Using the spin of an open shell in a 2-RDM bound: 7 electrons in 6 orbitals of the radical [CH2][SiH2]Cl

The radical CH₄ClSi (SMILES [CH2][SiH2]Cl). Its heavy atoms lie in the xy plane. Bond lengths in Å: C–Si 1.84; C–H5 1.08. We keep 7 electrons in 6 atom-centred combinations of ROHF/6-31G* orbitals of the doublet, and freeze the other 34. They are 1 = sp(C→H5), 2 = s(H5), 3 = sp(C→Si), 4 = sp(Si→C), 5 = p(Cl), 6 = pz(C).

H = Σ h_pq E_pq + ½ Σ (pq|rs)(E_pq E_rs − δ_qr E_ps), where E_pq = a_p†a_q + b_p†b_q, and a and b annihilate up and down electrons. Our bounds are for this finite model, defined by these rounded integrals, with h_pq = h_qp, (pq|rs) = (qp|rs) = (rs|pq) and all others zero. Repulsion integrals under 2 were replaced by their mean field. All energies are in millihartree.
h11 = −2797, h22 = −2100, h33 = −2869, h44 = −2002, h55 = −1830, h66 = −2504, h12 = −407, h13 = −120, h14 = −38, h15 = −3, h23 = −69, h24 = −52, h25 = 4, h34 = −381, h35 = −7, h45 = 42
(11|11) = 802, (11|22) = 502, (11|33) = 598, (11|44) = 307, (11|55) = 159, (11|66) = 553, (22|22) = 820, (22|33) = 350, (22|44) = 220, (22|55) = 125, (22|66) = 357, (33|33) = 761, (33|44) = 402, (33|55) = 188, (33|66) = 537, (44|44) = 466, (44|55) = 237, (44|66) = 315, (55|55) = 524, (55|66) = 169, (66|66) = 520
(12|12) = 14, (13|13) = 51, (14|14) = 8, (16|16) = 56, (23|23) = 7, (26|26) = 5, (34|34) = 19, (36|36) = 57, (45|45) = 4, (46|46) = 12
(11|12) = 4, (11|13) = 20, (11|14) = 33, (11|15) = −8, (11|23) = 8, (11|24) = −3, (11|35) = −6, (11|45) = 7, (22|12) = 21, (22|13) = 16, (22|14) = 23, (22|15) = −4, (22|23) = −26, (22|24) = −4, (22|34) = 5, (22|35) = −2, (22|45) = 5, (33|12) = −23, (33|13) = 9, (33|14) = 6, (33|15) = −4, (33|23) = 32, (33|24) = −5, (33|34) = 29, (33|35) = −3, (33|45) = 10, (44|12) = −6, (44|13) = 2, (44|14) = −18, (44|23) = 15, (44|24) = −6, (44|34) = 35, (44|35) = 4, (44|45) = 6, (55|12) = −3, (55|13) = −4, (55|14) = −12, (55|23) = 6, (55|24) = −2, (55|34) = −4, (55|35) = −7, (66|12) = −9, (66|13) = 5, (66|14) = 14, (66|15) = −3, (66|23) = 14, (66|24) = −2, (66|34) = 13, (66|35) = −3, (66|45) = 6
(12|13) = 6, (12|23) = −4, (13|15) = −2, (13|23) = −7, (13|34) = 4, (13|45) = 2, (14|34) = −4, (16|26) = 4, (16|36) = 27, (16|46) = 7, (26|36) = 3, (26|46) = 2, (34|45) = 3, (36|46) = 11

How cheaply can we narrow the window on the energy E of the lowest doublet, and how much comes from its spin alone? The variational 2-RDM (two-electron reduced density matrix) lower bound, or bootstrap, is a semidefinite program. Its unknowns are the one- and two-body moments (expectation values), and it minimizes ⟨H⟩ under conditions that the true state meets. The moments that it finds, the minimizer, need not be those of any state. They can be taken real, and averaged over spin rotations and the changes of orbitals' signs that leave H unchanged. For an open shell, averaging over rotations makes the program smaller but the bound weaker. We start with the sum rules ⟨N⟩ = 7, ⟨E_pq N⟩ = 7⟨E_pq⟩ and ⟨S²⟩ = ¾, and with ⟨O†O⟩ ≥ 0 for every O that removes two electrons (the P condition), adds two (Q) or moves one (G). Our plan from the start is to take the state with Sz = S in place of the average over rotations. In the first step we compare that with some cheap conditions, and then we set a target for the gap. At each later step we try further conditions, going on to larger ones, up to a limit, if none gains much. We shortlist them by their results, and from that list keep the cheapest that meets the target, or else the cheapest that gains at least two thirds as much as the best.

For orbital 1, say, α1 = a1†a1, β1 = b1†b1, α1′ = 1 − α1, n1 = E11, q1 = n1 − 1, and S1 is its spin. A configuration lists the number of electrons in each orbital. The upper bound comes from a trial state, here the lowest doublet eigenvector, at −10974.819. Its main configurations, with their weights rounded down, are 111121 29.5%, 112021 20.6%, 201121 14.3%, 202021 8.6%, 021121 7.3%, 022021 6.0%. Numbers are computed in floating point unless they are called proved. Proved bounds are rounded outwards. Unproved energies and gains can be off by 1 in their last digit, as we round them so that they add up. Working uses the printed numbers, an expectation value given without working uses the unrounded moments, and a 0 may be a small number rounded.

Step 1. P, Q and G give −10979.203, which leaves a gap of 4.384. We show a few of the moments, rounded, in units of 10⁻⁴. We mostly pick ones that differ a lot from the trial state's, or that a test below depends on.
moment | meaning | trial state | minimizer
S1·S2 | spin correlation of sp(C→H5) and s(H5) | −4304 | −4365
S1·S6 | spin correlation of sp(C→H5) and pz(C) | 259 | 417
S2·S6 | spin correlation of s(H5) and pz(C) | −276 | −413
S3·S6 | spin correlation of sp(C→Si) and pz(C) | 230 | 334
S4·S6 | spin correlation of sp(Si→C) and pz(C) | −236 | −323
E31 | an electron from sp(C→H5) to sp(C→Si) | −83 | −105
E31E32 | electrons from sp(C→H5) to sp(C→Si) and from s(H5) to sp(C→Si) | 45 | 204
Against the trial state, the minimizer changes the terms of H that move no electrons by −5.89. Among the others, it saves most on moving an electron from sp(C→H5) to sp(C→Si) (−0.98).

In this step we search separately for inequalities that involve the total spin, and reserve up to two numbered tests for them, even if other kinds of test promise more. To find the other numbered tests, we scan thousands of simple inequalities and equations at the minimizer, and pick a few that it breaks, favouring short ones with a large estimated gain. For contrast, we sometimes add one that it meets.

(1) Let T = S1 + S2, the spin of sp(C→H5) and s(H5), and R = S − T. They must couple to spin ½, so T·S = ½(S² + T² − R²) is 0 if T² = 0, and otherwise has these ranges: T² = ¾, −¼ to ¾; T² = 2, −½ to 1. So T² − T·S ≥ 0.
⟨T·R⟩ = ⟨S1·S3 + S1·S4 + S1·S5 + S1·S6 + S2·S3 + S2·S4 + S2·S5 + S2·S6⟩ = 31 + (−32) + (−4) + 417 + (−31) + 32 + (−7) + (−413) = −7
With T·S = T² + T·R, ⟨T² − T·S⟩ = ⟨−T·R⟩ = 7, so it holds. The trial state gives 34.

Erdahl's T2 condition is ⟨O†O + OO†⟩ ≥ 0 for any sum O of products of a creator followed by two annihilators. The three-body terms cancel.
(2) This tests the amplitude for moving an electron from s(H5) to sp(Si→C) with the T2 operators u = E61a2, v = E62a1 and w = E64a1, writing (u,v) for ⟨u†v + vu†⟩.
(u,u) = ⟨½ + ½ q1q2 − ½ q1q6 − ½ q2q6 − 2 S1·S6⟩ = 5000 + ½(−4160) − ½(−1) − ½(−2) − 2(417) = 2087.5
(v,v) = ⟨½ + ½ q1q2 − ½ q1q6 − ½ q2q6 − 2 S2·S6⟩ = 5000 + ½(−4160) − ½(−1) − ½(−2) − 2(−413) = 3747.5
(w,w) = ⟨½ + ½ q1q4 − ½ q1q6 − ½ q4q6 − 2 S4·S6⟩ = 5000 + ½(42) − ½(−1) − ½(−2) − 2(−323) = 5668.5
(u,v) = ⟨−¼ − ¼ q1q2 + ¼ q1q6 + ¼ q2q6 − S1·S2 + S1·S6 + S2·S6⟩ = −2500 − ¼(−4160) + ¼(−1) + ¼(−2) − (−4365) + 417 + (−413) ≈ 2908
(u,w) = ⟨½ E12E41 − ½ E62E46⟩ = ½(−51) − ½(416) = −233.5
(v,w) = ⟨½ E42 + ½ E42q1 + E62E46⟩ = ½(185) + ½(−19) + 416 = 499
For O = 10u − 8v + w, (O,O) = 100(2087.5) + 64(3747.5) + 5668.5 − 160(2908) + 20(−233.5) − 16(499) = −23675.5, which is impossible. The trial state gives 5602.

Braces limit O to some orbitals. Three sets in braces give the orbitals for each of O's three factors. Doublet or quartet limits O to that spin. We can ask that a few orbitals have a positive reduced density matrix, with only the electron numbers and spins that the other orbitals can complete. Its higher moments are new unknowns, shared with any other condition on those orbitals.
A condition's cost is its number of Lagrange multipliers: one for an equation or inequality, and r(r + 1)/2 for each spin block with r rows, which makes 2034 for P, Q and G. Its least eigenvalue is that of its matrix at the current minimizer, in the moments' units, with a row for each distinct product of operators. Its gain is the rise in the bound when we add it and solve again. A density matrix has a row for each allowed state. Higher moments are chosen to make the least eigenvalue as large as possible, even where kept conditions share them.
Instead of averaging over rotations, we can take the member |ψ⟩ of the multiplet with Sz = S. Its up and down moments are then separate unknowns, the sum rules say that N↑ − 4, N↓ − 3 and S₊ = Σ a_p†b_p annihilate it, and each block has one change in Sz instead of one spin.
To search for good orbitals for a type of condition, we estimate the gains of many choices, solve with up to three of the most promising, and list the best. Other candidates may just take the orbitals of a numbered test. In all we solve with 11 conditions, and list 7.
condition | cost | least eigenvalue | gain
(1) alone | 1 | – | 0.000
(2) with any coefficients | 6 | −149 | 0.794
T2 on {6}†{1}{2,4} | 13 | −51 | 0.911
T2 on {1,2} | 39 | 1.2 | 0.000
density matrix of {1,2,3} | 104 | −1.8 | 0.815
quartet T2 on {1,2,3,4,5}†{1,3,4}{2,3,4} | 465 | −19 | 1.246
P, Q and G for Sz = S | 5772 | – | 3.514
Taking Sz = S gains most in this table, but we put a low cap on the others' cost. Adding all of T1 instead, as defined below, would gain 3.972 at a cost of 2695. As planned, we take Sz = S from now on, and the gap falls to 0.870. We set a target of 0.15.

Step 2. The unit is now 10⁻⁵.
moment | meaning | trial state | minimizer
α1 − β1 | spin density of sp(C→H5) | 3688 | 3760
α2 − β2 | spin density of s(H5) | −3431 | −3517
S1·S2 | spin correlation of sp(C→H5) and s(H5) | −43045 | −43186
S2·S4 | spin correlation of s(H5) and sp(Si→C) | 636 | 904
E31² | a pair from sp(C→H5) to sp(C→Si) | −694 | −996

(3) In a doublet, the spins of sp(C→H5) and s(H5) are correlated equally along every axis, since 3 S1z S2z − S1·S2 has spin 2, which can't couple ½ to ½.
⟨3 S1z S2z − S1·S2⟩ = ⟨½ α1α2 − ½ β1α2 − ½ α1β2 + a1†b2†b1a2 + ½ β1β2⟩ = ½(198) − ½(27127) − ½(30750) + 28788 + ½(87) = −8, which is impossible.

(4) This tests the amplitude for moving an electron from sp(C→H5) to sp(Si→C) with the T2 operators u = a6†a1a2, v = b6†b1a2 and w = b6†a2b4.
(u,u) = ⟨α1α2α6′ + α1′α2′α6⟩ = ⟨α6 + α1α2 − α1α6 − α2α6⟩ = 99750 + 198 − 57637 − 42196 = 115
(v,v) = ⟨β1α2β6′ + β1′α2′β6⟩ = ⟨β6 + β1α2 − β1β6 − α2β6⟩ = 254 + 27127 − 79 − 193 = 27109
(w,w) = ⟨α2β4β6′ + α2′β4′β6⟩ = ⟨β6 + α2β4 − α2β6 − β4β6⟩ = 254 + 15831 − 193 − 61 = 15831
(u,v) = ⟨a1†b6†b1a6⟩ = −1758
(u,w) = ⟨−a6†b4†b6a1⟩ = 683
(v,w) = ⟨−b4†b1α2 + b4†b1β6⟩ = −(−37) + (−36) = 1
For O = 18u + v − w, (O,O) = 324(115) + 27109 + 15831 + 36(−1758) − 36(683) − 2(1) = −7678, which is impossible. The trial state gives 9092. Mixing in 7678/16770 ≈ 46% of the trial state would repair it, so alone it can close at most that much of the gap.

T1 is like T2, but for products of three annihilators. Spin-resolved P, Q and G count only the part of O|ψ⟩ whose spin equals its Sz = M ≥ 0. With O′ = [S₊, O] and O″ = [S₊, O′], its squared norm is ⟨O†O⟩ − ⟨O′†O′⟩/(2M + 2) + ⟨O″†O″⟩/(2(2M + 2)(2M + 3)). The quadrupole sum rules say that all two-body operators of spin 2 have zero expectation in a doublet.
We solve with 14 conditions, and list 10.
condition | cost | least eigenvalue | gain
(4) alone | 1 | – | 0.016
T2 on {1,2,3,4}†{6}{6} | 20 | −20 | 0.015
T1 on {2}{1,2}{1,3,4} | 116 | −64 | 0.046
T2 on {1,2} | 116 | 47 | 0.000
quadrupole sum rules | 120 | – | 0.079
density matrix of {1,3,4} | 218 | – | 0.199
density matrices of all pairs | 390 | – | 0.001
spin-resolved P | 786 | −45 | 0.042
spin-resolved Q | 786 | −45 | 0.043
spin-resolved G | 3294 | −195 | 0.246
We keep the density matrix of {1,3,4}, and the gap falls to 0.671.

Step 3. The unit is now 10⁻⁴.
moment | meaning | trial state | minimizer
α3 − β3 | spin density of sp(C→Si) | 328 | 338
α6 − β6 | spin density of pz(C) | 9955 | 9949
S1·S3 | spin correlation of sp(C→H5) and sp(C→Si) | 63 | 77
S2·S4 | spin correlation of s(H5) and sp(Si→C) | 64 | 77
E31 | an electron from sp(C→H5) to sp(C→Si) | −83 | −90

(5) In a doublet, the spins of sp(C→Si) and pz(C) are correlated equally along every axis, since S3·S6 − 3 S3z S6z has spin 2, which can't couple ½ to ½.
⟨S3·S6 − 3 S3z S6z⟩ = ⟨−½ α3α6 + ½ β3α6 + ½ α3β6 − a3†b6†b3a6 − ½ β3β6⟩ = −½(6503) + ½(6175) + ½(18) − (−155) − ½(8) = −4, which is impossible.

The Brillouin conditions are ⟨[H, E_pq]⟩ = 0, which holds in any eigenstate.
We solve with 14 conditions, and list 10.
condition | cost | least eigenvalue | gain
T2 on {1,2,4}†{6}{6} | 12 | −2.8 | 0.007
Brillouin conditions | 15 | – | 0.000
T2 on {2,6} | 116 | −0.40 | 0.000
quadrupole sum rules | 120 | – | 0.078
T1 on {2}{6}{1,2,3,4} | 122 | −3.4 | 0.038
density matrix of {1,2,3} | 218 | – | 0.098
density matrices of {1,2,3}, {1,2,4} and {1,2,6} | 654 | – | 0.126
spin-resolved Q | 786 | −5.0 | 0.043
spin-resolved P | 786 | −1.8 | 0.013
spin-resolved G | 3294 | −15 | 0.206
We keep spin-resolved G, and the gap falls to 0.465.

Step 4.
moment | meaning | trial state | minimizer
α3 − β3 | spin density of sp(C→Si) | 328 | 332
α4 − β4 | spin density of sp(Si→C) | −294 | −297
S1·S4 | spin correlation of sp(C→H5) and sp(Si→C) | −66 | −80
S2·S4 | spin correlation of s(H5) and sp(Si→C) | 64 | 78
E31² | a pair from sp(C→H5) to sp(C→Si) | −69 | −104
Against the trial state, the minimizer changes the terms of H that move no electrons by −0.69. Among the others, it saves most on moving a pair from sp(C→H5) to sp(C→Si) (−0.17).

(6) In a doublet, the spins of sp(C→H5) and sp(C→Si) are correlated equally along every axis, since 3 S1z S3z − S1·S3 has spin 2, which can't couple ½ to ½.
⟨3 S1z S3z − S1·S3⟩ = ⟨½ α1α3 − ½ β1α3 − ½ α1β3 + a1†b3†b1a3 + ½ β1β3⟩ = ½(3718) − ½(3445) − ½(3485) + (−55) + ½(3298) = −12, which is impossible.

We solve with 16 conditions, and list 10.
condition | cost | least eigenvalue | gain
T2 on {1,2} | 116 | 4.4 | 0.000
quadrupole sum rules | 120 | – | 0.033
density matrix of {1,2,3} | 218 | – | 0.095
T2 on {6}†{2,4}{1,2,3,4} | 336 | −2.1 | 0.029
T1 on {1,2}{2,4}{1,3,4} | 400 | −4.4 | 0.125
T1 on {1,2,3,4} | 620 | −5.5 | 0.191
spin-resolved P | 786 | −0.48 | 0.004
spin-resolved Q | 786 | −0.76 | 0.010
density matrices of {1,2,3}, {1,2,4}, {1,3,6} and {1,4,6} | 872 | – | 0.128
T2 on {1,3,4}†{1,2}{1,3} | 1020 | −1.1 | 0.004
We keep T1 on {1,2,3,4}, and the gap falls to 0.274.

Step 5.
moment | meaning | trial state | minimizer
α1 − β1 | spin density of sp(C→H5) | 369 | 375
α6 − β6 | spin density of pz(C) | 9955 | 9950
S1·S4 | spin correlation of sp(C→H5) and sp(Si→C) | −66 | −73
S2·S4 | spin correlation of s(H5) and sp(Si→C) | 64 | 71
E45 | an electron from p(Cl) to sp(Si→C) | −1963 | −1970

(7) In a doublet, the spins of s(H5) and sp(Si→C) are correlated equally along every axis, since 3 S2z S4z − S2·S4 has spin 2, which can't couple ½ to ½.
⟨3 S2z S4z − S2·S4⟩ = ⟨½ α2α4 − ½ β2α4 − ½ α2β4 + a2†b4†b2a4 + ½ β2β4⟩ = ½(1506) − ½(1596) − ½(1589) + (−50) + ½(1763) = −8, which is impossible.

We solve with 14 conditions, and list 10.
condition | cost | least eigenvalue | gain
T2 on {5,6} | 116 | −0.16 | 0.001
quadrupole sum rules | 120 | – | 0.040
density matrix of {1,2,3} | 218 | – | 0.036
spin-resolved Q | 786 | −0.40 | 0.004
spin-resolved P | 786 | −0.51 | 0.003
density matrices of {1,2,3}, {1,3,6}, {3,5,6} and {4,5,6} | 872 | – | 0.050
T1 on {6}{2,3,5}{1,2,3,4,5} | 1020 | −3.6 | 0.077
T2 on {1,2,3,4,5}†{6}{1,2} | 1040 | −4.7 | 0.034
T2 on {1,2,3,4,5}†{6}{1,2,3} | 2310 | −5.0 | 0.048
T1 on {1,2,3,4,5} | 2660 | −4.4 | 0.192
We keep T1 on {1,2,3,4,5}, and the gap falls to 0.082.

T2′ extends T2 by letting each of its two squares add its own single annihilators, on any of the same orbitals, to O.
That meets the target. All three spin-resolved conditions and the quadrupole sum rules, in place of our additions, would leave 0.590. Leaving out each addition in turn would lose 0.013, 0.013, 0.000 and 0.192. So spin-resolved G, the costliest that the target can spare, could now be dropped, which would save 3294 and leave a gap of 0.095. For comparison, P, Q and G for Sz = S would leave 0.067 with all of T1 at a cost of 8610, or 0.002 with all of T2′ at a cost of 109632.

For the conditions that we kept, the Lagrange multipliers write H as a constant plus terms with nonnegative expectation values (a sum-of-squares certificate, too long to print). Rounding them and the trial state, checking in exact arithmetic and rounding the result outwards proves −10974.902 ≤ E ≤ −10974.819.
Evaluating the certificate in the trial state shows where the remaining gap is, rounded so as to add up: 0.001 in P, 0.007 in Q, 0.014 in G, 0.006 in the density matrix of {1,3,4}, 0.035 in spin-resolved G and 0.019 in T1 on {1,2,3,4,5}. The other condition has under 0.001.